Weighted clusters for the spin-1/2 Heisenberg model in a field on the Shastry–Sutherland lattice, J = (1, 1), h = 2.5

Spins 1/2 sit on the infinite Shastry–Sutherland lattice (a square lattice with orthogonal diagonal dimers, equivalent to the tiling 3².4.3.4). Its 2D cell has four sites (A1 to A4), and A2(−1,0) is A2 shifted by (−1,0) cells. Each cell's ten bonds form two symmetry classes:
class 1, J₁ = 1: A1–A2, A1–A2(−1,0), A1–A3, A1–A3(0,1), A2–A4, A2–A4(0,1), A3–A4, A3–A4(−1,0) (making a connected net)
class 2, J₂ = 1: A1–A4(−1,1), A2–A3 (making dimers)
H = Σ J Sᵢ·Sⱼ − h Σ Sᶻᵢ counts each bond once, with h = 2.5 and ħ = 1. Bound the ground-state energy per site, e.

Bounds are rounded outwards (lower ones down, upper ones up), and a tiny safety margin can shift even round values. Unless stated otherwise, gaps and percentages come from the printed numbers.

Let c₁, c₂ be the means of ⟨S·S⟩ over each class and m that of ⟨Sᶻ⟩ over the sites. Then e = 2c₁ + 0.5 c₂ − 2.5 m. Let each bond take the field 0.5 |J| from each end. One bond splits by its total Sᶻ, with levels −0.75, 0.25, −0.25, 0.75. Term by term, e ≥ −(5/2) × 0.75 = −1.8750.

Any state bounds e from above. These repeat a unit along the given cell vectors, perhaps with commuting or disjoint gates on top, so that interval arithmetic can evaluate them on the infinite lattice.
optimized unit | repeated by | e ≤
four unentangled spins | (1,0) (0,1) | −0.7656
four spins with 10 commuting gates exp(−iθSᶻSᶻ), one a bond, in local axes | (1,0) (0,1) | −0.8253
one 16-site cluster | (2,0) (0,2) | −0.8285
one 16-site cluster joined by three 4-site gates | (2,0) (0,2) | −0.8477

For Anderson's cluster bound, spread one cell's total couplings, 8 for c₁, 2 for c₂ and −10 for m, over the matching terms in a cluster, to make an operator W. Averaged over its symmetry copies, ⟨W⟩ = 4e in the ground state, so e ≥ λ/4 for its lowest eigenvalue λ. The weights can be tuned, and other terms added with weights that cancel over equivalent places, since neither changes that average. These are six of 50 clusters tried with tuned weights, each the best trade-off of bound and simplicity in its size range, except V, picked as a weaker contrast:
I, a class-1 bond with three of its seven neighbours: A1, A2, A3, A4, A3(0,1)
II, A1 with its five neighbours and one further site: A1, A4(−1,1), A2, A3, A4, A2(−1,0), A3(0,1)
III, a class-1 bond with its seven neighbours: A1, A2, A3, A4(0,1), A3(0,1), A4, A4(−1,1), A1(1,0), A2(−1,0)
IV, a class-1 square with its eight neighbours: A1, A2, A4(0,1), A3(0,1), A3, A1(1,0), A2(0,1), A4(−1,1), A4, A1(0,1), A2(−1,0), A3(1,1)
V, a class-2 bond with its six neighbours and four further sites: A1, A4(−1,1), A2(−1,0), A3(0,1), A2, A3, A2(−1,1), A3(−1,1), A4, A1(−1,1), A2(0,1), A3(−1,0)
VI, a class-1 square with its eight neighbours and two further sites: A1, A2, A4(0,1), A3(0,1), A1(1,0), A3, A2(0,1), A4(−1,1), A2(−1,0), A3(1,1), A4, A1(0,1), A2(−1,1), A3(1,0)

The table has certified lower bounds on e, with the number of free weights in brackets. The gap is from a row's best bound to the best trial state's energy, relative to that energy's magnitude, 0.8477.
cluster | sites | bonds by class | equal weights | tuned weights | added pair terms | added three-site terms | gap | seconds
I | 5 | 5+1 | −1.0251 | −0.9560 (8) | −0.9558 (16) | −0.9543 (26) | 13% | 0.2
II | 7 | 8+2 | −1.0345 | −0.9239 (8) | −0.9089 (18) | −0.9084 (32) | 7.2% | 0.6
III | 9 | 11+3 | −1.0468 | −0.9082 (20) | −0.8899 (72) | not run | 5.0% | 1
IV | 12 | 16+4 | −1.0067 | −0.8875 (5) | −0.8791 (19) | −0.8738 (79) | 3.1% | 17
V | 12 | 12+5 | −1.1248 | −0.9149 (8) | −0.8980 (24) | −0.8921 (57) | 5.2% | 16
VI | 14 | 20+4 | −0.9782 | −0.8850 (16) | −0.8756 (80) | not run | 3.3% | 44
On IV, tuned weights close 75% of the gap from −1.0067, added pair terms 5.3% and added three-site terms 3.3%. The 9 sites of III beat the 12 of V by 0.0022.

Number the sites of IV from 1 to 12. Each row's terms share its weight evenly.
for | terms | equal weight | mean in a ground state of that W | tuned weight
c₁ | 1–2, 1–4, 2–3, 3–4 | 2 | −0.433 | 3.435
c₁ | 1–5, 2–6, 3–7, 4–8 | 2 | −0.050 | 2.005
c₁ | 1–11, 2–9, 3–12, 4–10 | 2 | −0.106 | 1.692
c₁ | 5–9, 6–12, 7–10, 8–11 | 2 | 0.222 | 0.868
c₂ | 1–8, 2–5, 3–6, 4–7 | 2 | 0.021 | 2
m | 1, 2, 3, 4 | −10/3 | 0.046 | −6.727
m | 5, 6, 7, 8 | −10/3 | 0.484 | −1.922
m | 9, 10, 11, 12 | −10/3 | 0.469 | −1.351
Equal weights let c₁ be −0.433 on 1–2 but 0.222 on the equivalent 5–9. Tuning gives these two terms the weights 0.86 and 0.22, and both means become −0.164 in a mixture of the tuned W's lowest states. For total Sᶻ = 0, 1, 2, 3, 4, W's lowest levels are −3.2281, −3.4727, −3.5501, −3.5500, −3.5292, and no other sector goes below the least of them. With these rounded weights, interval Cholesky factorization proves W ≥ −3.5501, so e ≥ −0.8876. The table's −0.8875 comes from a separate certificate, with the weights tuned to seven decimals.

That optimum still tells apart operators that the lattice makes equivalent. Added terms equalize the sets (a), (b) and (c) in turn, each the best of up to four tried, using three of the 14 further free weights.
set | added terms | mean just before its turn | weight
(a) | SˣSˣ + SʸSʸ on 1–12, 2–10, 3–11, 4–9 | −0.124 | 0.295
(a) | SˣSˣ + SʸSʸ on 9–11, 9–12, 10–11, 10–12 | −0.162 | −0.295
(b) | SˣSˣ + SʸSʸ on 1–6, 2–7, 3–8, 4–5 | 0.091 | −0.45
(b) | SˣSˣ + SʸSʸ on 1–10, 2–11, 3–9, 4–12 | 0.121 | 0.45
(c) | Sᶻ₁Sᶻ₃, Sᶻ₂Sᶻ₄ | 0.063 | 0.31
(c) | Sᶻ₆Sᶻ₉, Sᶻ₇Sᶻ₁₂, Sᶻ₈Sᶻ₁₀, Sᶻ₅Sᶻ₁₁ | 0.018 | −0.31
The eight earlier weights are now 3.395, 2.056, 1.754, 0.795, 2, −6.921, −1.906, −1.173. With this rounding, W ≥ −3.5293, so e ≥ −0.8824, a gain of 0.0052. With unrounded weights, the three steps bring 43%, 22% and 35% of the gain. The table's −0.8791 comes from a separate certificate, with all 19 free weights tuned to seven decimals.

The best lower bound is the table's entry for IV with added three-site terms, whose certificate isn't printed. So −0.8738 ≤ e ≤ −0.8477, which is 0.0821 to 0.1082 below the unentangled state's −0.7656. Diagonalizing 16 sites with periods (2,0) (0,2) gives an uncertified −0.8670.
uncertified mean | optimum of cluster IV | best trial state | difference × coefficient in e
c₁ | −0.1735 | −0.1686 | 0.0098
c₂ | 0.1440 | 0.2051 | 0.0306
m | 0.2395 | 0.2452 | −0.0143
The last column adds up to 0.0261, which is cluster IV's gap.

Retuning cluster IV, without added terms, at other values of h gives these bounds, beside its uncertified means:
h | e ≥ | c₁ | c₂ | m
1 | −0.6558 | −0.32 | 0.14 | 0.08
1.5 | −0.7075 | −0.29 | 0.11 | 0.13
2 | −0.7825 | −0.24 | 0.12 | 0.18
3 | −1.0204 | −0.09 | 0.11 | 0.30
3.5 | −1.1812 | −0.03 | 0.14 | 0.34
4.5 | −1.6251 | 0.25 | 0.25 | 0.50
Used as a trial state at another h, the original ground state has energy e + (−m)(h − 2.5), which can't be below that row's bound. Since e ≤ −0.8477, h = 3.5 gives m ≤ (−1.1812 + 0.8477)/(−1) ≤ 0.334 and h = 1.5 gives m ≥ (−0.7075 + 0.8477)/1 ≥ 0.140.